Sums of squares for the gap of a qubit chain with a matrix-product ground state

On an infinite chain with the states |0⟩, |1⟩, Ω has amplitudes ⋯A(s₁)A(s₂)⋯, where
A(0) = [[1,2], [0,2]]
A(1) = [[0,1], [2,1]]
In H = Σhᵢ, each h projects 3 adjacent sites on the kernel of their density matrix in Ω. Bound the bulk gap Δ.

All bounds are rounded outwards (lower ones down, upper ones up). The percentage width comes from the printed bounds.

The entries of A(s₁)A(s₂)A(s₃) give the 3-site states that occur in Ω:
(1,1): |000⟩ + 12|001⟩ + 4|010⟩ + 6|011⟩ + 4|101⟩ + 2|110⟩ + 2|111⟩
(1,2): 14|000⟩ + 7|001⟩ + 14|010⟩ + 7|011⟩ + 4|100⟩ + 2|101⟩ + 6|110⟩ + 3|111⟩
(2,1): 8|001⟩ + 4|010⟩ + 4|011⟩ + 2|100⟩ + 12|101⟩ + 2|110⟩ + 6|111⟩
(2,2): 8|000⟩ + 4|001⟩ + 12|010⟩ + 6|011⟩ + 16|100⟩ + 8|101⟩ + 10|110⟩ + 5|111⟩
They span 4 of 8 dimensions. Products of length 2 span all 2×2 matrices and 3 sites have exactly 4 zero-energy states. So on any longer stretch those differ only by their end indices, and Ω is the infinite chain's only one. The range of h is the orthogonal complement, spanned by these vectors:
|001⟩ − 3|011⟩ − |100⟩ + 3|110⟩
2|000⟩ + 3|001⟩ − |010⟩ − 5|011⟩ + 2|100⟩ − |101⟩ − 2|110⟩ + 2|111⟩
4|000⟩ − 6|010⟩ + 2|011⟩ + |101⟩ + 2|110⟩
2|000⟩ + |001⟩ − |011⟩ + 2|100⟩ + 3|101⟩ − 4|110⟩ − 6|111⟩

The transfer map E(X) = ΣA(s)XA(s)ᵀ is [[1,2,2,5], [0,2,2,5], [0,2,2,5], [4,2,2,5]] on X₁₁,X₁₂,X₂₁,X₂₂. From (x + 1)x²(x − 11) = 0 its top eigenvalue is λ = 11, with left eigenvector L = [[2,2], [2,5]] and right R = [[11,10], [10,14]]. The next in modulus is −1, so the correlation length is 0.417.

One site has density matrix [[133,112], [112,109]]/242. A single mode Σₓe^(ikx)(Oₓ − ⟨O⟩)Ω is orthogonal to Ω, so Δ is at most its energy f/S, where f and S are the Fourier sums over all x of ⟨O₀†HOₓ⟩ and of the connected Cₓ = ⟨O₀†Oₓ⟩. Cₓ and S come from unrounded values. Leaving out each O that repeats a bound:
O | ⟨O⟩ | C₀, C₁, C₂ | f | k | S | Δ ≤
|0⟩⟨0| | 133/242 | 0.248, −0.0582, 0.0124 | 0.2860 − 0.03732 cos k + 0.01037 cos 2k | π | 0.3914 | 0.853
|0⟩⟨1| | 56/121 | 0.236, 0.0713, 36/14641 | 0.2715 + 0.1991 cos k + 0.01619 cos 2k | π | 0.09902 | 0.895
|1⟩⟨0| | 56/121 | 0.335, 0.0713, 36/14641 | 0.569 + 0.353 cos k + 0.000353 cos 2k | π | 0.198 | 1.10
Optimizing a plane wave of one tensor B that replaces the A's on 1, 2, 3, 4, 5, 6 sites (4, 8, 16, 32, 64, 128 parameters, 0.1 s) gives Δ ≤ 0.818685, 0.818685, 0.818685, 0.818685, 0.818685, 0.818685 at k = π.

A short certificate, checked exactly, is M = 0.5{h₁,h₂} + 0.5{h₂,h₃} + {h₁,h₃} + 0.05h₁ + 0.1h₂ + 0.04h₃ ≥ 0, with h² = h. The anticommutators have total weight 1 at each distance up to 2, as in H², and farther terms commute and have products ≥ 0. So the translates of M add up to at most H² − 0.81H, and Δ ≥ 0.81.

Lower bounds. Let εₘ be the least nonzero level of m consecutive terms with open ends. Terms more than 2 apart commute, so their products are ≥ 0, and ‖h‖ ≤ 1. Squaring the block and adding its translates, as Knabe did, then gives Δ ≥ (mεₘ − 2²)/(m − 2). Gosset and Mozgunov's weights j(m + 1 − j) on the terms give (16/13)(ε₇ − 31/48) at m = 7. More flexibly, a semidefinite program makes Σᵢⱼhᵢhⱼ/(m − |i − j|) − γΣhᵢ/m + Y⊗1 − 1⊗Y ≥ 0 on the block, where Y acts on the excited states of m − 1 terms, within each class of strings that they connect. Over all translates Y cancels and only distant products are missing, so H² ≥ γH and Δ ≥ γ.
m | largest matrix | εₘ ≥ | Knabe | Gosset–Mozgunov | unknowns in Y | γ | seconds
3 | 32 | 0.8664 | none | none | 78 | 0.818680 | 0.04
4 | 64 | 0.8500 | none | none | – | not run | <0.01
5 | 128 | 0.8408 | 0.068 | none | – | not run | 0.01
6 | 256 | 0.8352 | 0.2528 | 0.0534 | – | not run | 0.04
7 | 512 | 0.8314 | 0.363 | 0.228 | – | not run | 0.2

What mattered at m = 3. Each version of that inequality is limited by a worst block state (uncertified), whose products at distance 0, 1, … add up to about the best γ, in units of its energy. With Y = 0 it has 25, 50, 25% of its energy on successive terms, whereas Y forces equal shares.
version | products by distance | γ
Y = 0 | 1.000, −0.200, 0.001 | 0.800
full | 1.000, −0.182, 0.001 | 0.818680

So 0.818680 ≤ Δ ≤ 0.818685, a width of under 0.001% of the upper bound. A ring of 14 sites has gap 0.818684 (uncertified).